Weighted clusters for the transverse-field Ising antiferromagnet on the J₁–J₂ triangular lattice, J = (1, 1), h = 2

Spins 1/2 with Pauli matrices X, Y, Z sit on the infinite J₁–J₂ triangular lattice. Its 2D cell has one site (A), and A(1,0) is A shifted by (1,0) cells. Each cell's six bonds form two symmetry classes:
class 1, J₁ = 1: A–A(1,0), A–A(0,1), A–A(1,−1) (first neighbours, making a connected net)
class 2, J₂ = 1: A–A(1,1), A–A(2,−1), A–A(1,−2) (second neighbours, making separate nets)
H = Σ J ZᵢZⱼ − h Σ Xᵢ counts each bond once, with h = 2. Bound the ground-state energy per site, e.

Bounds are rounded outwards (lower ones down, upper ones up). Unless stated otherwise, gaps and percentages come from the printed numbers.

Let z₁, z₂ be the means of ⟨ZZ⟩ over each class and x that of ⟨X⟩ over the sites. Then e = 3z₁ + 3z₂ − 2x. A site's X term anticommutes with its half of its bonds, of norm 6. Their squares add, so e ≥ −√(2² + 6²) ≥ −6.3246.

Any state bounds e from above. These repeat a unit along the given cell vectors, perhaps with commuting or disjoint gates on top, so that interval arithmetic can evaluate them on the infinite lattice.
optimized unit | repeated by | e ≤
two unentangled spins | (1,0) (1,−2) | −2.5 + 10⁻⁶
two spins with 12 commuting gates exp(−iθSᶻSᶻ), one a bond, in local axes | (1,0) (1,−2) | −2.5270
one 16-site cluster | (3,2) (2,−4) | −2.5162
one 16-site cluster joined by four 4-site gates | (3,2) (2,−4) | −2.5242

For Anderson's cluster bound, spread one cell's total couplings, 3 for z₁, 3 for z₂ and −2 for x, over the matching terms in a cluster, to make an operator W. Averaged over its symmetry copies, ⟨W⟩ = e in the ground state, so e ≥ λ for its lowest eigenvalue λ. The weights can be tuned, and other terms added with weights that cancel over equivalent places, since neither changes that average. These are six of 50 clusters tried with tuned weights, each the best trade-off of bound and simplicity in its size range, except II, picked as a weaker contrast:
I, A with four of its twelve neighbours: A, A(−1,0), A(0,−1), A(−1,1), A(1,0)
II, a class-2 triangle with three of its 22 neighbours: A, A(1,1), A(−1,2), A(1,0), A(−1,1), A(0,2)
III, A with six of its twelve neighbours: A, A(−1,0), A(0,−1), A(−1,1), A(1,0), A(−1,−1), A(−2,1)
IV, a triangle with six of its 19 neighbours: A, A(1,0), A(0,−1), A(1,−1), A(−1,1), A(−1,0), A(0,1), A(2,0), A(0,−2)
V, a tetrahedron with seven of its 20 neighbours: A, A(1,0), A(0,1), A(1,1), A(−1,2), A(−1,1), A(0,2), A(2,0), A(1,−1), A(0,−1), A(2,1)
VI, A with its twelve neighbours: A, A(1,0), A(−1,0), A(0,1), A(0,−1), A(1,−1), A(−1,1), A(1,1), A(−1,−1), A(2,−1), A(−2,1), A(1,−2), A(−1,2)

The table has certified lower bounds on e, with the number of free weights in brackets. The gap is from a row's best bound to the best trial state's energy, relative to that energy's magnitude, 2.5270.
cluster | sites | bonds by class | equal weights | tuned weights | added pair terms | added three-site terms | gap | seconds
I | 5 | 6+3 | −3.0963 | −2.9355 (7) | −2.8198 (15) | −2.8001 (35) | 11% | 0.2
II | 6 | 6+6 | −3.1808 | none free | none free | none free | 26% | 0.1
III | 7 | 10+6 | −2.9791 | −2.8453 (12) | −2.7593 (31) | −2.7294 (117) | 8.0% | 1
IV | 9 | 14+10 | −2.8253 | −2.7404 (17) | −2.7008 (50) | not run | 6.9% | 2
V | 11 | 20+13 | −2.8493 | −2.6973 (23) | −2.6534 (81) | not run | 5.0% | 15
VI | 13 | 24+18 | −2.7895 | −2.6544 (6) | −2.6294 (17) | not run | 4.1% | 12
On VI, tuned weights close 51% of the gap from −2.7895 and added pair terms 9.5%. The 5 sites of I beat the 6 of II by 0.3807.

Number the sites of VI from 1 to 13. Each row's terms share its weight evenly.
for | terms | equal weight | mean in a ground state of that W | tuned weight
z₁ | 1–2, 1–3, 1–4, 1–5, 1–6, 1–7 | 0.75 | −0.086 | 1.59
z₁ | 2–4, 2–6, 3–5, 3–7, 4–7, 5–6 | 0.75 | −0.247 | 0.36
z₁ | 2–8, 2–10, 3–9, 3–11, 4–8, 4–13, 5–9, 5–12, 6–10, 6–12, 7–11, 7–13 | 1.5 | −0.197 | 1.05
z₂ | 1–8, 1–9, 1–10, 1–11, 1–12, 1–13 | 1 | −0.150 | 1.78
z₂ | 2–5, 2–7, 3–4, 3–6, 4–6, 5–7 | 1 | −0.279 | 0.56
z₂ | 8–10, 8–13, 9–11, 9–12, 10–12, 11–13 | 1 | −0.345 | 0.66
x | 1 | −2/13 | 0.787 | −0.87
x | 2, 3, 4, 5, 6, 7 | −12/13 | 0.716 | −0.63
x | 8, 9, 10, 11, 12, 13 | −12/13 | 0.747 | −0.5
Equal weights let z₂ be −0.345 on 8–10 but −0.150 on the equivalent 1–8. Tuning gives these two terms the weights 0.11 and 0.30, and both means become −0.226 in a mixture of the tuned W's lowest states. With these rounded weights, interval Cholesky factorization proves W ≥ −2.6545, so e ≥ −2.6545. The table's −2.6544 comes from a separate certificate, with the weights tuned to seven decimals.

That optimum still tells apart operators that the lattice makes equivalent. Added terms equalize the sets (a), (b) and (c) in turn, each the best of up to four tried, using five of the eleven further free weights.
set | added terms | mean just before its turn | weight
(a) | Y₁Y₂, Y₁Y₄, Y₁Y₆, Y₁Y₃, Y₁Y₅, Y₁Y₇ | 0.120 | 0.15
(a) | Y₃Y₅, Y₃Y₇, Y₂Y₄, Y₅Y₆, Y₂Y₆, Y₄Y₇ | 0.063 | −0.28
(a) | Y₂Y₈, Y₂Y₁₀, Y₄Y₈, Y₅Y₁₂, Y₆Y₁₀, Y₇Y₁₃, Y₃Y₉, Y₅Y₉, Y₃Y₁₁, Y₇Y₁₁, Y₆Y₁₂, Y₄Y₁₃ | 0.120 | 0.13
(b) | Y₁Y₈, Y₁Y₁₀, Y₁Y₁₂, Y₁Y₉, Y₁Y₁₁, Y₁Y₁₃ | 0.144 | −0.15
(b) | Y₃Y₄, Y₃Y₆, Y₄Y₆, Y₂Y₅, Y₂Y₇, Y₅Y₇ | 0.165 | −0.04
(b) | Y₈Y₁₀, Y₉Y₁₂, Y₉Y₁₁, Y₁₁Y₁₃, Y₁₀Y₁₂, Y₈Y₁₃ | 0.198 | 0.19
(c) | Y₂Y₃, Y₄Y₅, Y₆Y₇ | −0.082 | 0.1
(c) | Y₃Y₁₂, Y₃Y₁₃, Y₄Y₁₀, Y₅Y₁₀, Y₆Y₈, Y₇Y₈, Y₆Y₉, Y₇Y₉, Y₄Y₁₁, Y₅Y₁₁, Y₂Y₁₂, Y₂Y₁₃ | −0.166 | −0.1
The nine earlier weights are now 1.72, 0.11, 1.17, 1.64, 0.67, 0.69, −0.85, −0.67, −0.48. With this rounding, W ≥ −2.6378, so e ≥ −2.6378, a gain of 0.0167. With unrounded weights, the three steps bring 29%, 47% and 24% of the gain. The table's −2.6294 comes from a separate certificate, with all 17 free weights tuned to seven decimals.

The best lower bound is the table's entry for VI with added pair terms, whose certificate isn't printed. So −2.6294 ≤ e ≤ −2.5270, which is 0.0270 to 0.1294 below the unentangled state's −2.5. Diagonalizing 16 sites with periods (4,−4) (1,3) gives an uncertified −2.5287.
uncertified mean | optimum of cluster VI | best trial state | difference × coefficient in e
z₁ | −0.1683 | −0.2357 | −0.2022
z₂ | −0.2256 | −0.2369 | −0.0339
x | 0.7237 | 0.5546 | 0.3382
The last column adds up to 0.1021, which differs from cluster VI's gap of 0.1024 owing to rounding.

Retuning cluster V, without added terms, at other values of h gives these bounds, beside its uncertified means:
h | e ≥ | z₁ | z₂ | x
0.5 | −2.0318 | −0.33 | −0.33 | 0.13
1 | −2.1370 | −0.30 | −0.31 | 0.31
1.5 | −2.3584 | −0.22 | −0.27 | 0.58
2.5 | −3.0946 | −0.13 | −0.21 | 0.83
3 | −3.5207 | −0.11 | −0.19 | 0.87
4 | −4.4187 | −0.09 | −0.16 | 0.92
Used as a trial state at another h, the original ground state has energy e + (−x)(h − 2), which can't be below that row's bound. Since e ≤ −2.5270, h = 4 gives x ≤ (−4.4187 + 2.5270)/(−2) ≤ 0.946 and h = 1 gives x ≥ (−2.1370 + 2.5270)/1 ≥ 0.390.